The order of the levels of a sum of two powers

In the continuum in three dimensions, H = −∇² + V(r) (ħ = 1, mass ½), with V(r) = r − 1/r. A level's label starts with its number of radial nodes plus one. In what order do the lowest levels come, and how short a proof does each step have?

Bounds are rounded outwards (lower ones down, upper ones up), and each staircase's heights away from the curve that it bounds, sometimes with an extra margin. Gaps between levels come from the printed numbers.

At a fixed energy ε, w = √r times the radial function obeys w″ = Qw in the variable ln r, with Q = (ℓ + ½)² + r²(V − ε). By Sturm's theorem its zeros count the sector's levels below ε, and raising Q can only remove zeros. So a staircase above Q can prove that one level is below ε, and a staircase below Q that the next is above. The table lists consecutive levels from a validated integration, with the running number of states, not counting spin. It then gives the uncertified kinetic energy, the gap to the next level, between the middles of their intervals and relative to the lower one's kinetic energy, a separating ε, and the fewest steps found for the two staircases, with at most 60 each and round radii.

level | E between | states | ⟨T⟩ | gap | ε | steps
1s | 1.397 and 1.398 | 1 | 1.17 | 122% | 2.4 | 5 + 4
1p | 2.825 and 2.826 | 4 | 1.32 | 49% | 3.2 | 8 + 17
2s | 3.475 and 3.476 | 5 | 1.59 | 24% | 3.7 | 26 + 10
1d | 3.850 and 3.851 | 10 | 1.56 | 39% | 4.2 | 8 + 14
2p | 4.461 and 4.462 | 13 | 1.78 | 15% | 4.65 | 25 + 20
1f | 4.726 and 4.727 | 20 | 1.80 | 17% | 4.82 | 22 + 36
3s | 5.032 and 5.033 | 21 | 2.01 | 13% | 5.2 | 52 + 40
2d | 5.292 and 5.293 | 26 | 1.99 | 11% | 5.45 | 27 + 21
1g | 5.516 and 5.517 | 35 | 2.03 | – | – | –

Two of these pairs of staircases are written out below. On a step of height ±k², let a be k times its length in ln r. Then y = w′/w becomes k(y + k tanh a)/(k + y tanh a) for +k², and k(y − k tan a)/(k + y tan a) for −k². A finite first step starts w at y = k, and the last step adds a zero if it's entered with y < −k. A wall is an infinitely high step, which starts w at zero or ends the count. Each row gives the radius where a step ends, its height (proved in interval arithmetic), a, the new y and the zeros so far. The proof itself uses unrounded a and y.

For 1p < 3.2, Q = 2.25 − r − 3.2r² + r³, and a staircase above Q must give at least one zero:
r | height | a | y | zeros
0.74 | 2.26 | – | 1.503 | 0
1.1 | 0.17 | 0.1634 | 0.9871 | 0
1.4 | −1.39 | 0.2843 | 0.5162 | 0
1.75 | −2.67 | 0.3646 | −0.09590 | 0
2.75 | −3.9 | 0.8926 | −2.710 | 0
3.4 | 1.17 | 0.2295 | −5.672 | 0
4.5 | 24.08 | 1.375 | 78.92 | 1
∞ | wall | – | – | 1

For 2s > 3.2, Q = 0.25 − r − 3.2r² + r³, and a staircase below Q must give at most one zero:
r | height | a | y | zeros
0.066 | 0.17 | – | 0.4123 | 0
0.15 | 0.03 | 0.1422 | 0.3269 | 0
0.235 | −0.15 | 0.1739 | 0.2254 | 0
0.31 | −0.34 | 0.1615 | 0.1227 | 0
0.39 | −0.57 | 0.1733 | −0.009230 | 0
0.48 | −0.86 | 0.1926 | −0.1904 | 0
0.59 | −1.25 | 0.2307 | −0.4719 | 0
0.69 | −1.64 | 0.2005 | −0.7914 | 0
0.81 | −2.13 | 0.2340 | −1.308 | 0
0.97 | −2.82 | 0.3027 | −2.422 | 0
1.2 | −3.84 | 0.4170 | −7.272 | 0
2.9 | −6.82 | 2.304 | −1.070 | 1
3.3 | −5.18 | 0.2941 | −2.051 | 1
3.7 | −1.97 | 0.1606 | −2.985 | 1
4.1 | 3.39 | 0.1890 | −3.789 | 1
4.7 | 11.27 | 0.4585 | −4.552 | 1
∞ | 28.68 | – | k ≈ 5.355 | 1

For 1d < 4.2, Q = 6.25 − r − 4.2r² + r³, and a staircase above Q must give at least one zero:
r | height | a | y | zeros
1.1 | 6.26 | – | 2.502 | 0
1.55 | 1.4 | 0.4058 | 1.630 | 0
1.9 | −1.66 | 0.2623 | 0.9587 | 0
2.25 | −3.95 | 0.3360 | 0.2264 | 0
3.5 | −5.82 | 1.066 | −3.538 | 0
4.2 | 2.06 | 0.2617 | −8.586 | 0
5.8 | 54.28 | 2.378 | 9.237 | 1
∞ | wall | – | – | 1

For 2p > 4.2, Q = 2.25 − r − 4.2r² + r³, and a staircase below Q must give at most one zero:
r | height | a | y | zeros
0.41 | 1.2 | – | 1.095 | 0
0.59 | 0.4 | 0.2302 | 0.8899 | 0
0.74 | −0.4 | 0.1433 | 0.6639 | 0
0.91 | −1.4 | 0.2447 | 0.3232 | 0
1.05 | −2.3 | 0.2170 | −0.01072 | 0
1.2 | −3.3 | 0.2426 | −0.4609 | 0
1.35 | −4.3 | 0.2442 | −1.035 | 0
1.55 | −5.7 | 0.3298 | −2.175 | 0
1.85 | −7.7 | 0.4910 | −6.298 | 0
3.7 | −11.6 | 2.361 | −1.032 | 1
4.1 | −8.3 | 0.2957 | −2.144 | 1
4.6 | −3.6 | 0.2183 | −3.423 | 1
5.3 | 6.1 | 0.3499 | −4.855 | 1
∞ | 27.8 | – | k ≈ 5.273 | 1